Is there a complete gap above band 1 of a hexagonal lattice with plane group p31m?

An atom in the infinite continuum has H = −∇² + V with

V = 1.5 [cos(2x − y) + cos(x − 2y) + cos(x + y)] − 1.5 [sin(2x − y) − sin(x − 2y) − sin(x + y)] + 1.5 [cos 2x + cos 2y + cos(2x − 2y)].

The coordinates are the phases bᵢ·r of the cell's reciprocal basis, so ∇² = ∂x² + ∂x∂y + ∂y², with energies in units of ħ²b₁²/2m. Reciprocal vectors G = (h, j) have integer entries, and |G|² = h² + hj + j². Bound Δ = min E₂(k) − max E₁(k), over the whole Brillouin zone of the primitive cell.

Bounds are rounded outwards (lower ones down, upper ones up), and squared distances are rounded up. Percentages and bounds on Δ come from the printed numbers, unless marked “before rounding” or “by slope”.

Term by term V ≥ −(1.5×3 + 1.5×3 + 1.5×3) = −13.5, and subdividing the cell proves V ≥ v = −6.83. Treated as separate oscillators (uncertified), the wells give no gap above band 1, to the digits shown.

well at (in units of π) | per primitive cell | V | curvatures κ | quanta √(2κ) | lowest level
(0.59, 0.59) | 3 | −6.82 | 4.88, 16.7 | 3.12, 5.78 | −2.37

Symmetry and time reversal leave 1/12 of the zone, a triangle with corners Γ = (0, 0), M = (1/2, 0) and K = (1/3, 1/3), where |k|² ≤ 1/3. Plane waves up to a cutoff give upper bounds. On the rest H(k) ≥ d(G) = (|G| − |k|max)² − 6.83. If every d exceeds −2.6, subtracting Σ V|G⟩⟨G|V/(d + 2.6) over them (Schur) gives a lower matrix, whose levels below −2.6 are lower bounds at every k. Where a coarse search puts the edges, the two matrices give:

G² up to | waves | least d | E₁ at K | E₂ at M
3 | 13 | (√4 − 0.577)² − 6.83 ≈ −4.8 | ≤ −2.0422, no lower bound | ≤ −1.3546, no lower bound
4 | 19 | (√7 − 0.577)² − 6.83 ≈ −2.55 | [−142.2193, −2.3177] | [−137.5158, −2.0374]
13 | 55 | (√16 − 0.577)² − 6.83 ≈ 4.9 | [−2.8050, −2.7360] | [−2.7718, −2.7175]
27 | 97 | (√28 − 0.577)² − 6.83 ≈ 15.4 | [−2.7704, −2.7679] | [−2.7462, −2.7440]
49 | 187 | (√52 − 0.577)² − 6.83 ≈ 37.2 | [−2.7695776, −2.7695734] | [−2.7454543, −2.7454514]

With 187 waves, the symmetry points and corners show that Δ ≤ −2.7454 + 2.7696 = 0.0242:

k | levels for V = 0 | E₁ | E₂
Γ | 0, 1 (×6) | [−2.7868, −2.7867] | [−2.7333, −2.7332]
M | 1/4 (×2) | [−2.7718, −2.7717] | [−2.7455, −2.7454]
K | 1/3 (×3) | [−2.7696, −2.7695] | [−2.7424, −2.7423]

In between, use that H(k) − |k|² is affine in k. Cut the domain into six cells and freeze the lowest state of each centre. Its energy is at least E₁ and convex in k, so the corners prove E₁ ≤ −2.7399, as the worst cell keeps the better bound that the same test gave on a larger cell, from which it was cut:

corners | top Ritz value there | bound kept from a larger cell
Γ, (1/4, 0), (1/6, 1/6) | −2.7595, −2.7719, −2.7635 | –
(1/6, 1/6), (1/3, 1/12), K | −2.7617, −2.7654, −2.7363 | −2.7399 on (1/6, 1/6), M, K
(1/4, 0), (1/3, 1/12), (1/6, 1/6) | −2.7739, −2.7673, −2.7722 | –
(1/4, 0), M, (1/3, 1/12) | −2.7637, −2.7533, −2.7722 | –
(1/3, 1/12), (5/12, 1/6), K | −2.7570, −2.7681, −2.7525 | –
(1/3, 1/12), M, (5/12, 1/6) | −2.7663, −2.7646, −2.7636 | –

For E₂, cut the domain afresh, and in each cell add to the lower matrix a large multiple of the projector on the centre's lowest state. That has rank one, so the least eigenvalue μ is still at most E₂. For any point c, μ − |k − c|² is concave in k, so its least value at the corners bounds the whole cell. With rounded entries this gives E₂ ≥ −2.7654:

corners | μ there | c | squared distance to c | least difference
Γ, (1/4, 0), (1/6, 1/6) | −2.7342, −2.7384, −2.7396 | (0.09, 0.09) | 0.0243, 0.0193, 0.0177 | −2.7585
(1/6, 1/6), (1/3, 1/12), K | −2.7407, −2.7428, −2.7469 | (0.26, 0.25) | 0.0235, 0.0210, 0.0185 | −2.7654
(1/4, 0), (1/3, 1/12), (1/6, 1/6) | −2.7383, −2.7434, −2.7390 | (0.27, 0.09) | 0.0103, 0.0037, 0.0087 | −2.7486
(1/4, 0), M, (1/3, 1/12) | −2.7397, −2.7485, −2.7428 | (0.39, 0) | 0.0196, 0.0121, 0.0055 | −2.7606
(1/3, 1/12), (5/12, 1/6), K | −2.7446, −2.7451, −2.7444 | (0.33, 0.21) | 0.0157, 0.0057, 0.0157 | −2.7603
(1/3, 1/12), M, (5/12, 1/6) | −2.7442, −2.7459, −2.7451 | (0.42, 0.08) | 0.0073, 0.0064, 0.0073 | −2.7524

Conversely, E₁ ≥ −2.7695776 at K and E₂ ≤ −2.7454514 at M, so Δ ≤ 0.0241262. The slack is the distance to that, as a share of its size. Now bisect the worst cell repeatedly, each half keeping its parent's bound if that is better. Here the corner values and distances aren't rounded. For comparison, the last column uses only that √(E + 6.83) has slope at most 1 in k, with at least as many cells.

cells | max E₁ ≤ | min E₂ ≥ | Δ ≥ | slack | time | Δ ≥, by slope
1 + 1 | −2.6716 | −2.8279 | −0.1563 | 748% | 58 ms | −2.7656
6 + 6 | −2.7399 | −2.7647 | −0.0248 | 203% | 0.4 s | −1.3169
24 + 24 | −2.7664 | −2.7482 | 0.0182 | 25% | 1.8 s | −0.6389
100 + 100 | −2.769534 | −2.745471 | 0.024063 | 0.26% | 7.8 s | −0.3030
400 + 400 | −2.7695734 | −2.7454543 | 0.0241191 | 0.029% | 30 s | −0.1328

So 0.0241191 ≤ Δ ≤ 0.0241262, and the gap is complete. Before rounding, the cutoff's uncertainty in the two levels behind the upper bound makes up nearly all of this interval. Discarding the cells whose bounds rule them out puts the maximum within 0.028 of K and the minimum within 0.016 of M, up to symmetry, so the gap is indirect.

The same proof at other depths gives:

V scaled by | max E₁ | min E₂ | Δ
0.25 | [0.0206, 0.0207] | [0.0218, 0.0219] | [0.0011, 0.0013]
0.5 | [−0.7205, −0.7204] | [−0.6770, −0.6768] | [0.0434, 0.0437]
0.75 | [−1.6826, −1.6825] | [−1.6463, −1.6462] | [0.0362, 0.0364]
1 | [−2.7695776, −2.7695734] | [−2.7454543, −2.7454514] | [0.0241191, 0.0241262]